Ground-state phase diagram of the Ising model on the lattice of A15 chains

The infinite lattice of A15 chains has sites (0,2,−1), (2,−1,0), (2,1,0), (0,2,1), (−1,0,2), (1,0,2), repeated with periods (4,0,0), (0,4,0) and (0,0,4), with metric R² = x² + y² + z². Each site has a spin σ = ±1, and H = Σ J σᵢσⱼ, counting each pair once, with couplings labelled by symmetry class.

class | R² | example | pairs per site
1 | 4 | (2,−1,0) to (2,1,0) | 1
2 | 6 | (2,1,0) to (0,2,1) | 4
4′ | 16 | (2,−3,0) to (2,1,0), a site at its midpoint | 1

Bound the ground-state energy per site, E₀, for all real J₁, J₂ and J₄′.

With spatial averages C = ⟨σᵢσⱼ⟩, the energy per site is E = J₁C₁ + 4J₂C₂ + J₄′C₄′. An inequality that holds in every state of a small cluster can be averaged over all the cluster's symmetry images. That makes it a linear constraint on these moments in any configuration, periodic or not. Below, a, b, c, … are the values on a cluster's sites, in order, and brackets give the classes of their pairs.

On the straight row a (2,−1,0), b (2,1,0), c (2,3,0) [ab, bc in class 1; ac in 4′], ⟨(a−b+c)²⟩ = 3 − 4C₁ + 2C₄′ ≥ 1, as the sum is odd, so L₁ = 1 − 2C₁ + C₄′ ≥ 0.
On the equilateral triangle a (2,1,0), b (0,2,1), c (1,0,2) [all pairs in class 2], (a+b+c)² ≥ 1 gives L₂ = 1 + 3C₂ ≥ 0.
On (2,−1,0), (2,1,0), (1,0,2) [ab in 1; ac, bc in 2], (a+b−c)² ≥ 1 gives L₃ = 1 + C₁ − 2C₂ ≥ 0.
On the sites of L₁, (a+b+c)² ≥ 1 gives L₄ = 1 + 2C₁ + C₄′ ≥ 0.
On (−2,1,0), (0,2,1), (1,0,2) [ab, bc in 2; ac in a further class 3, with R² = 14], (a−b+c)² ≥ 1 gives 1 − 2C₂ + C₃ ≥ 0. On a (0,2,−1), b (2,−1,0), c (2,1,0), d (2,3,0), e (1,0,2) [bc, cd in 1; ac, ad, be, ce in 2; ab, ae, de in 3; bd in 4′], ⟨(b+c+d−a−e)²⟩ = 5 + 4C₁ − 8C₂ + 2C₄′ − 2C₃ ≥ 1, so 2 + 2C₁ − 4C₂ + C₄′ − C₃ ≥ 0. Adding these two cancels C₃ and leaves L₅ = 3 + 2C₁ − 6C₂ + C₄′ ≥ 0.
On a (0,2,−1), b (2,−1,0), c (2,1,0), d (2,3,0), e (0,2,1), f (1,0,2), add these lines, whose means follow the arrows:
  2(ae + cd) − bc → 3C₁
  2(ac + ad + ce + de) + cf + ef → 10C₂
  −bd → −C₄′
  af + df − (ab + be) → 0, in class 3
Over 2⁶ states the least sum is −4, so L₆ = 4 + 3C₁ + 10C₂ − C₄′ ≥ 0.
On a cluster of 12 sites, optimized weights (not listed), checked on all 2¹² states, give L₇ = 11 + 7C₁ + 26C₂ − 4C₄′ ≥ 0.
On a (−3,0,−2), b (−1,0,−2), c (1,0,−2), d (3,0,−2), e (0,−2,−1), f (0,2,−1), g (−2,−1,0), k (2,−1,0), l (−2,1,0), m (2,1,0), o (−2,3,0), p (2,3,0), r (0,−2,1), s (0,2,1), t (−3,0,2), u (−1,0,2), v (1,0,2), w (3,0,2), add:
  6fs + 3(gl + km + lo + mp) + 2er + ab + cd + tu + vw → 24C₁
  6(fo + fp + os + ps) + 4(fl + fm + ls + ms) + 3(bg + bl + ck + cm + gu + kv + lu + mv) + 2(be + bf + ce + cf + eg + ek + gr + kr + ru + rv + su + sv) + ag + al + dk + dm + gt + kw + lt + mw → 96C₂
  −(ac + bd + tv + uw) − 9(go + kp) → −22C₄′
  2(bs + cs + fu + fv) + el + em + lr + mr − 3(fg + fk + gs + ks) → 0, in class 3
Over 2¹⁸ states the least sum is −46, so L₈ = 23 + 12C₁ + 48C₂ − 11C₄′ ≥ 0.
On a cluster of 18 sites, optimized weights (not listed), checked on all 2¹⁸ states, give L₉ = 37 + 18C₁ + 81C₂ − 16C₄′ ≥ 0.

These, with the obvious 1 − C₄′ ≥ 0, enclose a polytope with 11 vertices. As E is linear, its least value at a vertex bounds E₀ from below.

vertex | k with Lₖ = 0 | C₁ | C₂ | C₄′ | E
I | 1, 3, 5 | 1 | 1 | 1 | J₁ + 4J₂ + J₄′
II | 1, 2 | 1 | −1/3 | 1 | (3J₁ − 4J₂ + 3J₄′)/3
III | 2, 8, 9 | 1/3 | −1/3 | 1 | (J₁ − 4J₂ + 3J₄′)/3
IV | 3, 4, 6, 7, 8 | −1 | 0 | 1 | J₄′ − J₁
V | 3, 4, 5 | −1/3 | 1/3 | −1/3 | (4J₂ − J₁ − J₄′)/3
VI | 2, 4, 6 | −1/3 | −1/3 | −1/3 | (−J₁ − 4J₂ − J₄′)/3
VII | 1, 4, 5 | 0 | 1/3 | −1 | (4J₂ − 3J₄′)/3
VIII | 1, 2, 4 | 0 | −1/3 | −1 | (−4J₂ − 3J₄′)/3
IX | 2, 7, 9 | 1/15 | −1/3 | 7/10 | (2J₁ − 40J₂ + 21J₄′)/30
X | 7, 8, 9 | 3/91 | −29/91 | 67/91 | (3J₁ − 116J₂ + 67J₄′)/91
XI | 2, 6, 7 | −1/15 | −1/3 | 7/15 | (7J₄′ − J₁ − 20J₂)/15

Periodic structures realize these:
I: σ = +1 everywhere.
II: σ = +1 only where x ≡ 1 mod 2 (6-site cell).
III: σ = −1 only where x ≡ 2, 3 mod 4 (6-site cell).
IV: σ = −1 only where x + y − z ≡ 3 mod 4 (6-site cell).
V: σ = −1 only where 2x + 3y + z ≡ 0, 1, 3 mod 8 (12-site cell).
VI: σ = −1 only at (3,0,−2), (0,2,−1), (2,−1,0), (0,2,1), (3,0,2), (2,1,4), with periods (4,0,0), (0,4,4), (0,4,−4) (12-site cell).
VII: σ = −1 only at (3,0,−2), (−2,1,0), (2,1,0), (−2,3,0), (2,3,0), (0,2,1), (4,2,1), (−1,0,2), (1,0,2), (1,4,2), (0,−2,3), (0,2,3), with periods (4,4,4), (4,−4,4), (−4,4,4) (24-site cell).
VIII: σ = −1 only at (1,0,−2), (3,0,−2), (0,2,−1), (−2,−1,0), (−2,1,0), (2,3,0), (2,5,0), (0,−2,1), (0,2,1), (1,0,2), (3,0,2), (0,−2,3), with periods (4,4,4), (4,−4,4), (−4,4,4) (24-site cell).

No structure was found for IX, X or XI, so the bounds do not meet everywhere. At J₁ = 2, J₂ = 2, J₄′ = −1, for example, XI and IV give −49/15 ≤ E₀ ≤ −3, a gap of 2.2% of the range of the realized vertices' energies, −3 to 9. A structure found away from the vertices narrows this gap. A realized vertex is a ground state wherever no adjacent vertex (in brackets) is lower, for example:
II: J₂ ≥ 0 (I), J₁ ≤ 0 (III), J₁ + 2J₄′ ≤ 0 (VIII).
III: J₁ ≥ 0 (II), J₂ ≥ J₁ (IV), 8J₁ + 9J₄′ ≤ 0 (IX), 8J₂ ≥ 41J₁ + 36J₄′ (X).
IV: J₁ + 2J₂ ≥ 0 (I), J₁ ≥ J₂ (III), J₁ + 2J₂ ≥ 2J₄′ (V), J₁ ≥ 2J₂ + 2J₄′ (VI), 47J₁ ≥ 58J₂ + 12J₄′ (X), 7J₁ ≥ 10J₂ + 4J₄′ (XI).
V: J₁ + 2J₂ + J₄′ ≥ 0 (I), 2J₄′ ≥ J₁ + 2J₂ (IV), J₁ ≥ 2J₄′ (VII).
VI: 2J₂ + 2J₄′ ≥ J₁ (IV), J₁ ≥ 2J₄′ (VIII), J₁ + 3J₄′ ≥ 0 (XI).
VII: 3J₁ + 8J₂ + 6J₄′ ≥ 0 (I), 2J₄′ ≥ J₁ (V), J₂ ≤ 0 (VIII).
VIII: J₁ + 2J₄′ ≥ 0 (II), 2J₄′ ≥ J₁ (VI), J₂ ≥ 0 (VII).

The last table starts from the box in which each moment has its own range, and admits the Lₖ by cluster size. It counts the region's vertices and those that a structure realizes. The searches whose results were kept took 3 s.

inequalities | vertices | realized | relative volume
none | 8 | 1 | 5.19
up to 3 sites | 6 | 4 | 1.08
up to 5 sites | 7 | 6 | 1.06
up to 6 sites | 8 | 7 | 1.003
up to 12 sites | 9 | 7 | 1.001
up to 18 sites | 11 | 8 | 1.000